N-representability conditions beyond T1 and T2: two C–C π bonds and one C–H σ bond of propargyl alcohol with its C1–C2–C3 angle at 180°

Propargyl alcohol (C₃H₄O, SMILES C#CCO, with its heavy atoms numbered from the left), with its C1–C2–C3 angle set to 180°. Bond lengths in Å: C1–C2 1.20; C1–H5 1.05. We keep 6 electrons in 6 localized RHF/cc-pVDZ orbitals, and freeze the other 24. Filled in the mean field: 1 = σ(C1–H5), 2 = π(C1–C2), 3 = π′(C1–C2). Empty: 4 = π*(C1–C2), 5 = π*′(C1–C2), 6 = σ*(C1–H5).

H = Σ h_pq E_pq + ½ Σ (pq|rs)(E_pq E_rs − δ_qr E_ps), where E_pq = a_p†a_q + b_p†b_q, and a and b annihilate up and down electrons. Our bounds are for this finite model, defined by these rounded integrals, with h_pq = h_qp, (pq|rs) = (qp|rs) = (rs|pq) and all others zero. All energies are in millihartree.
h11 = −2927, h22 = −2476, h33 = −2488, h44 = −2186, h55 = −2160, h66 = −1927, h12 = −3, h14 = −2, h16 = −314, h24 = −215, h26 = −3, h35 = −211, h45 = −1, h46 = 6, h56 = −2
(11|11) = 712, (11|22) = 372, (11|33) = 380, (11|44) = 414, (11|55) = 406, (11|66) = 666, (22|22) = 477, (22|33) = 439, (22|44) = 485, (22|55) = 450, (22|66) = 361, (33|33) = 480, (33|44) = 451, (33|55) = 486, (33|66) = 369, (44|44) = 523, (44|55) = 481, (44|66) = 400, (55|55) = 521, (55|66) = 392, (66|66) = 682
(12|12) = 19, (13|13) = 20, (14|14) = 35, (15|15) = 33, (16|16) = 155, (23|23) = 20, (24|24) = 134, (25|25) = 14, (26|26) = 12, (34|34) = 14, (35|35) = 134, (36|36) = 13, (45|45) = 21, (46|46) = 23, (56|56) = 22
(11|12) = 1, (11|14) = 2, (11|16) = 20, (11|24) = 122, (11|26) = −1, (11|35) = 123, (11|46) = 1, (22|16) = 79, (22|24) = −6, (22|26) = 1, (22|35) = −6, (22|46) = 1, (33|16) = 81, (33|24) = 1, (33|26) = 1, (33|35) = 1, (33|46) = 1, (44|16) = 93, (44|24) = −4, (44|26) = 1, (44|35) = −3, (44|46) = 1, (55|16) = 91, (55|24) = −9, (55|26) = 1, (55|35) = −11, (55|46) = 1, (66|12) = 1, (66|14) = 2, (66|16) = −12, (66|24) = 117, (66|26) = −1, (66|35) = 118, (66|46) = 1
(12|14) = 24, (12|16) = −1, (12|26) = 13, (12|46) = 18, (13|15) = 24, (13|36) = 14, (13|56) = 18, (14|16) = −1, (14|26) = 17, (14|46) = 25, (15|36) = 17, (15|56) = 24, (16|24) = 35, (16|26) = 1, (16|35) = 35, (23|25) = −1, (23|45) = 18, (24|26) = −1, (24|35) = 107, (25|34) = 14, (25|45) = −1, (26|46) = 16, (36|56) = 16

We want a narrow window on the energy E of the lowest singlet. What should we reach for if even the three-index conditions T1 and T2 aren't enough? The variational 2-RDM (two-electron reduced density matrix) lower bound, or bootstrap, is a semidefinite program. Its unknowns are the one- and two-body moments (expectation values), and it minimizes ⟨H⟩ under conditions that the true state meets. The moments that it finds, the minimizer, need not be those of any state. They can be taken real, and averaged over spin rotations. We start with the sum rules ⟨N⟩ = 6, ⟨E_pq N⟩ = 6⟨E_pq⟩ and ⟨S²⟩ = 0, and with ⟨O†O⟩ ≥ 0 for every O that removes two electrons (the P condition), adds two (Q) or moves one (G). Once we have added the three-index conditions, we set a target for the gap. At each step we try several further conditions, and keep the cheapest that meets the target, or else the cheapest that gains at least two thirds as much as the best.

For orbital 1, say, n1 = E11, m1 = 2 − n1, S1 is its spin, and z1, s1 and d1 project on zero, single and double occupation. A configuration lists the number of electrons in each orbital. The upper bound comes from a trial state, here the lowest singlet eigenvector, at −9547.712. Its main configurations, with their weights rounded down, are 222000 93.8%, 211110 1.9%, 202200 1.5%, 220020 1.4%, 022002 0.60%, 112101 0.13%. Numbers are computed in floating point unless they are called proved. Proved bounds are rounded outwards. Unproved energies and gains can be off by 1 in their last digit, as we round them so that they add up. Working uses the printed numbers, an expectation value given without working uses the unrounded moments, and a 0 may be a small number rounded.

P, Q and G give −9553.561, which leaves a gap of 5.849. We show a few of the moments, rounded, in units of 10⁻⁴. We mostly pick ones that differ a lot from the trial state's, or that a test below depends on.
moment | meaning | trial state | minimizer
z1 | σ(C1–H5) empty | 69 | 96
m1m2 | holes in σ(C1–H5) times holes in π(C1–C2) | 24 | 117
m1m3 | holes in σ(C1–H5) times holes in π′(C1–C2) | 24 | 109
S1·S2 | spin correlation of σ(C1–H5) and π(C1–C2) | −11 | −9
S1·S4 | spin correlation of σ(C1–H5) and π*(C1–C2) | 1 | 9
E61² | a pair from σ(C1–H5) to σ*(C1–H5) | −1592 | −1794
E42E53 | electrons from π(C1–C2) to π*(C1–C2) and from π′(C1–C2) to π*′(C1–C2) | −2688 | −2991
Against the trial state, the minimizer changes the terms of H that move no electrons by +8.13. Among the others, it saves most on moving two electrons from π(C1–C2) and π′(C1–C2) to π*(C1–C2) and π*′(C1–C2) (−6.29), then a pair from σ(C1–H5) to σ*(C1–H5) (−3.14).
With K = n4 + n5 + n6 electrons excited, ⟨K(K − 1)⟩/⟨K⟩ would be 1 for double excitations alone. It is 1.11 in the trial state and 1.35 in the minimizer, whose excitations come in larger bunches.

Erdahl's T1 condition is ⟨O†O + OO†⟩ ≥ 0 for any sum O of products of three annihilators. The three-body terms cancel. T2 is like T1, but for products of a creator followed by two annihilators. The negative eigenvalues of the whole T1 matrix, over spin orbitals, add up to −834 in those units, with most weight on products of the orbitals 146 (13%), 156 (11%), 235 (7%) and 234 (6%). Those of T2 add up to −3987, led by 2†16 (4%), 1†16 (4%), 3†16 (4%) and 6†16 (3%).

To find the numbered tests, we scan thousands of simple inequalities at the minimizer, and pick a few that it breaks, favouring short ones with a large estimated gain. For contrast, we sometimes add one that it meets.

(1) The spin of σ(C1–H5) can't pair fully with π(C1–C2) and π′(C1–C2) at once. They have spin j ≤ 1, and its product with a spin ½ is at least −(j + 1)/2. So S1·(S2 + S3) ≥ −s1.
⟨s1 + S1·S2 + S1·S3⟩ = 2 + (−9) + (−8) = −15, which is impossible. The trial state gives 7.6.

(2) The spin of π*(C1–C2) can couple to σ(C1–H5) only while that holds one electron, and S1·S4 is −¾ in a singlet and ¼ in a triplet. So S1·S4 ≤ ¼ s1.
⟨¼ s1 − S1·S4⟩ = ¼(2) − 9 = −8.5, which is impossible. The trial state gives 6.5.

T2′ extends T2 by letting each of its two squares add its own single annihilators, on any of the same orbitals, to O.
Adding all of T1, which costs 2695, leaves 1.831. Adding all of T2′ as well, which costs 30201, leaves 0.541.

Step 1. Together they give −9548.253, which leaves a gap of 0.541. We set a target of 0.03. The unit is now 10⁻⁵.
moment | meaning | trial state | minimizer
m3 | holes in π′(C1–C2) | 5461 | 5597
S2·S3 | spin correlation of π(C1–C2) and π′(C1–C2) | −661 | −713
S4·S5 | spin correlation of π*(C1–C2) and π*′(C1–C2) | −661 | −714
E53² | a pair from π′(C1–C2) to π*′(C1–C2) | −24685 | −24886
E42E53 | electrons from π(C1–C2) to π*(C1–C2) and from π′(C1–C2) to π*′(C1–C2) | −26882 | −27459
Against the trial state, the minimizer changes the terms of H that move no electrons by +1.08. Among the others, it saves most on moving two electrons from π(C1–C2) and π′(C1–C2) to π*(C1–C2) and π*′(C1–C2) (−1.15).

(3) An odd number of electrons in π′(C1–C2), π*(C1–C2), π*′(C1–C2) and σ*(C1–H5) leaves a net spin. With Y = m3 − n4 − n5 − n6 + 1 and T = S3 + S4 + S5 + S6, Y + 2Tz is odd, so its square is at least 1, and averaging over rotations gives 3Y² + 4T² ≥ 3.
⟨Y²⟩ = ⟨1 + 3 m3 − n4 − n5 − n6 + 2 z3 + 2 d4 + 2 d5 + 2 d6 − 2 m3n4 − 2 m3n5 − 2 m3n6 + 2 n4n5 + 2 n4n6 + 2 n5n6⟩ = 100000 + 3(5597) − 5699 − 5637 − 1587 + 2(1703) + 2(1757) + 2(1725) + 2(646) − 2(2637) − 2(8887) − 2(205) + 2(2532) + 2(198) + 2(195) = 97922
⟨T²⟩ = ⟨¾ s3 + ¾ s4 + ¾ s5 + ¾ s6 + 2 S3·S4 + 2 S3·S5 + 2 S3·S6 + 2 S4·S5 + 2 S4·S6 + 2 S5·S6⟩ = ¾(2190) + ¾(2186) + ¾(2188) + ¾(295) + 2(451) + 2(−1279) + 2(6) + 2(−714) + 2(−110) + 2(−107) ≈ 1638
⟨3Y² + 4T² − 3⟩ = 3(97922) + 4(1638) − 300000 = 318, so it holds. The trial state gives 589.

We can ask that a few orbitals have a positive reduced density matrix, with only the electron numbers and spins that the other orbitals can complete. Its higher moments are new unknowns, shared with any other condition on those orbitals. Three-positivity is ⟨O†O⟩ ≥ 0 for every O with terms of degree one and three, with the three-body moments as new unknowns.
A condition's cost is its number of Lagrange multipliers: one for an equation or inequality, and r(r + 1)/2 for each spin block with r rows, which makes 2034 for P, Q and G. Its least eigenvalue is that of its matrix at the current minimizer, in the moments' units, with a row for each distinct product of operators. Its gain is the rise in the bound when we add it and solve again. A density matrix has a row for each allowed state. Higher moments are chosen to make the least eigenvalue as large as possible, even where kept conditions share them.
To search for good orbitals for a type and size of condition, we find its least eigenvalue on up to 20 sets, and try those where it is lowest. Other candidates may just take the orbitals of a numbered test.
condition | cost | least eigenvalue | gain
density matrix of {1,5,6} | 105 | 0.12 | 0.000
density matrix of {1,2,4,6} | 860 | −0.09 | 0.002
density matrix of {1,3,5,6} | 860 | −0.08 | 0.001
density matrix of {2,3,4,5} | 860 | −1.8 | 0.056
density matrices of all triples | 2100 | 0.11 | 0.000
three-positivity on {2,3,4,5} | 5732 | −45 | 0.051
three-positivity on {1,2,3,4,5} | 21330 | −56 | 0.153
three-positivity on {2,3,4,5,6} | 21330 | −50 | 0.150
We keep three-positivity on {1,2,3,4,5}, and the gap falls to 0.388.

Step 2. The unit is now 10⁻⁴.
moment | meaning | trial state | minimizer
m2n5 | holes in π(C1–C2) times electrons in π*′(C1–C2) | 261 | 287
m3n4 | holes in π′(C1–C2) times electrons in π*(C1–C2) | 262 | 288
n4n5 | electrons in π*(C1–C2) times electrons in π*′(C1–C2) | 251 | 277
E42E53 | electrons from π(C1–C2) to π*(C1–C2) and from π′(C1–C2) to π*′(C1–C2) | −2688 | −2726
E61E42 | electrons from σ(C1–H5) to σ*(C1–H5) and from π(C1–C2) to π*(C1–C2) | −435 | −472

The Brillouin conditions are ⟨[H, E_pq]⟩ = 0, which holds in any eigenstate.
condition | cost | least eigenvalue | gain
Brillouin conditions | 15 | – | 0.001
density matrix of {1,5,6} | 105 | 0.02 | 0.002
density matrix of {1,2,4,6} | 860 | −0.01 | 0.035
density matrix of {1,3,5,6} | 860 | −0.01 | 0.034
density matrix of {2,3,4,5} | 860 | −0.01 | 0.006
three-positivity on {1,4,5,6} | 5732 | 0.07 | 0.007
three-positivity on {1,2,4,5,6} | 21330 | −0.03 | 0.056
three-positivity on {1,3,4,5,6} | 21330 | −0.04 | 0.056
three-positivity on {2,3,4,5,6} | 21330 | 0 | 0.005
The last addition has raised the gain of the density matrix of {1,2,4,6} from 0.002 to 0.035. We keep three-positivity on {1,2,4,5,6}, and the gap falls to 0.332.

Step 3.
moment | meaning | trial state | minimizer
m2m3 | holes in π(C1–C2) times holes in π′(C1–C2) | 251 | 267
m3n4 | holes in π′(C1–C2) times electrons in π*(C1–C2) | 262 | 280
n4n5 | electrons in π*(C1–C2) times electrons in π*′(C1–C2) | 251 | 268
E52E43 | electrons from π(C1–C2) to π*′(C1–C2) and from π′(C1–C2) to π*(C1–C2) | 514 | 539
E61E42 | electrons from σ(C1–H5) to σ*(C1–H5) and from π(C1–C2) to π*(C1–C2) | −435 | −495

condition | cost | least eigenvalue | gain
density matrix of {1,3,6} | 105 | 0.03 | 0.000
density matrix of {1,2,4,6} | 860 | −0.01 | 0.018
density matrix of {1,3,5,6} | 860 | −0.02 | 0.041
density matrix of {1,4,5,6} | 860 | 0 | 0.017
three-positivity on {1,3,5,6} | 5732 | 0.06 | 0.012
three-positivity on {1,2,3,5,6} | 21330 | −0.06 | 0.037
three-positivity on {1,3,4,5,6} | 21330 | −0.15 | 0.038
We keep the density matrix of {1,3,5,6}, and the gap falls to 0.291.

We stop here, as the program now has too many unknowns.

These three additions cost 43520, and fall short of the target. Leaving out each addition in turn would lose 0.247, 0.063 and 0.041. With our additions but without T2′, the gap would be 0.414.

For the conditions that we kept, the Lagrange multipliers write H as a constant plus terms with nonnegative expectation values (a sum-of-squares certificate, too long to print). Rounding them and the trial state, checking in exact arithmetic and rounding the result outwards proves −9548.004 ≤ E ≤ −9547.712.
Evaluating the certificate in the trial state shows where the remaining gap is, rounded so as to add up: 0.001 in P, 0.038 in G, 0.098 in all of T2′, 0.100 in three-positivity on {1,2,3,4,5}, 0.046 in three-positivity on {1,2,4,5,6} and 0.008 in the density matrix of {1,3,5,6}. The other conditions have under 0.001 each.